Ranking 4 shapes of H₆⁵⁺

Shape I: Sites 1–6 are fixed in the xy plane at (0,1), (2,1), (3,0), (4,1), (6,1) and (8,1), with x in units of 0.45 and y in units of 0.45√3.
Shape II: Sites 1–6 are fixed in the xy plane at (0,0), (1,1), (2,0), (3,1), (5,1) and (7,1), with x in units of 0.45 and y in units of 0.45√3.
Shape III: Sites 1–6 are fixed in the xy plane at (0,0), (1,1), (2,2), (3,1), (4,0) and (5,1), with x in units of 0.45 and y in units of 0.45√3.
Shape IV: Sites 1–6 are fixed in the xy plane at (0,2), (1,1), (3,1), (4,0), (6,0) and (7,1), with x in units of 0.45 and y in units of 0.45√3.
Each site holds a proton. An electron in ℝ³ has H = −½Δ − Σ Zᵢ/rᵢ in atomic units, Zᵢ being the 6 charges and rᵢ its distances to them. How do I, II, III and IV rank by the ground energy E, and by E + U with the nuclear repulsion U?

Bounds are rounded outwards (lower ones down, upper ones up). Differences and the percentage come from the printed bounds.

First, each one's point group, its repulsion, and the upper bound from an atomic orbital exp(−Zᵢrᵢ) on the best site:
I (Cs): U = 6/0.9 + 2/√2.43 + 3/1.8 + 1/√5.67 + 2/2.7 + 1/3.6 is in [11.0548, 11.0549]. Site 4 feels the potential 3/0.9 + 2/1.8 ≈ 4.44, and gives E ≤ −3.81.
II (Cs): U = 7/0.9 + 2/√2.43 + 2/1.8 + 2/√5.67 + 1/2.7 + 1/√10.53 is in [11.6903, 11.6904]. Site 4 feels the potential 3/0.9 + 1/1.56 + 1/1.8 ≈ 4.53, and gives E ≤ −3.86.
III (Cs): U = 7/0.9 + 3/√2.43 + 4/1.8 + 1/√5.67 is in [12.3444, 12.3445]. Site 4 feels the potential 4/0.9 + 1/1.56 ≈ 5.09, and gives E ≤ −4.11.
IV (Cs): U = 5/0.9 + 4/√2.43 + 1/1.8 + 2/√5.67 + 1/2.7 + 1/√9.72 + 1/√10.53 is in [10.5163, 10.5164]. Site 3 feels the potential 2/0.9 + 2/1.56 + 1/1.8 ≈ 4.06, and gives E ≤ −3.67.

By Lieb's monotonicity theorem, E can't fall if none of the 15 distances shrinks.
E(II) ≤ E(I): going from one to the other stretches R₁₃ from 0.9 to 1.56, R₁₄ from 1.56 to 1.8, R₁₅ from 2.38 to 2.7 and R₁₆ from 3.24 to 3.6.

Write E = −k²/2. Relative to −½Δ + k²/2, each k/rᵢ has the eigenvalue 1/n on the nth shell of Sturmians (hydrogen orbitals with exponent k) about its site. Raising these to 1/(N+1) past shell N can only strengthen the attraction, and dropping them only weaken it, so finite matrices enclose E (Birman–Schwinger). The table has these enclosures, and how many of the 6 pairs they order.
N | I | II | III | IV | by E | by E+U | time
2 | [−5.15, −3.43] | [−5.33, −3.67] | [−5.38, −3.90] | [−4.91, −3.16] | 0 | 0 | 50 ms
4 | [−4.70, −4.40] | [−4.89, −4.59] | [−5.11, −4.98] | [−4.43, −4.16] | 4 | 5 | 70 ms
6 | [−4.654, −4.600] | [−4.841, −4.783] | [−5.086, −5.061] | [−4.387, −4.337] | 6 | 6 | 0.2 s
8 | [−4.646, −4.628] | [−4.833, −4.814] | [−5.0814, −5.0717] | [−4.379, −4.361] | 6 | 6 | 0.7 s
10 | [−4.6434, −4.6350] | [−4.8305, −4.8221] | [−5.0798, −5.0744] | [−4.3764, −4.3678] | 6 | 6 | 3.3 s

With the best bounds above, the differences in E are II − III in [0.243, 0.258], I − II in [0.178, 0.196] and IV − I in [0.258, 0.276]. So III < II < I < IV. The widest enclosure is 1.2% of the least difference between III and IV, 0.698. The differences in E + U are I − IV in [0.262, 0.280], II − I in [0.439, 0.457] and III − II in [0.396, 0.411]. So IV < I < II < III.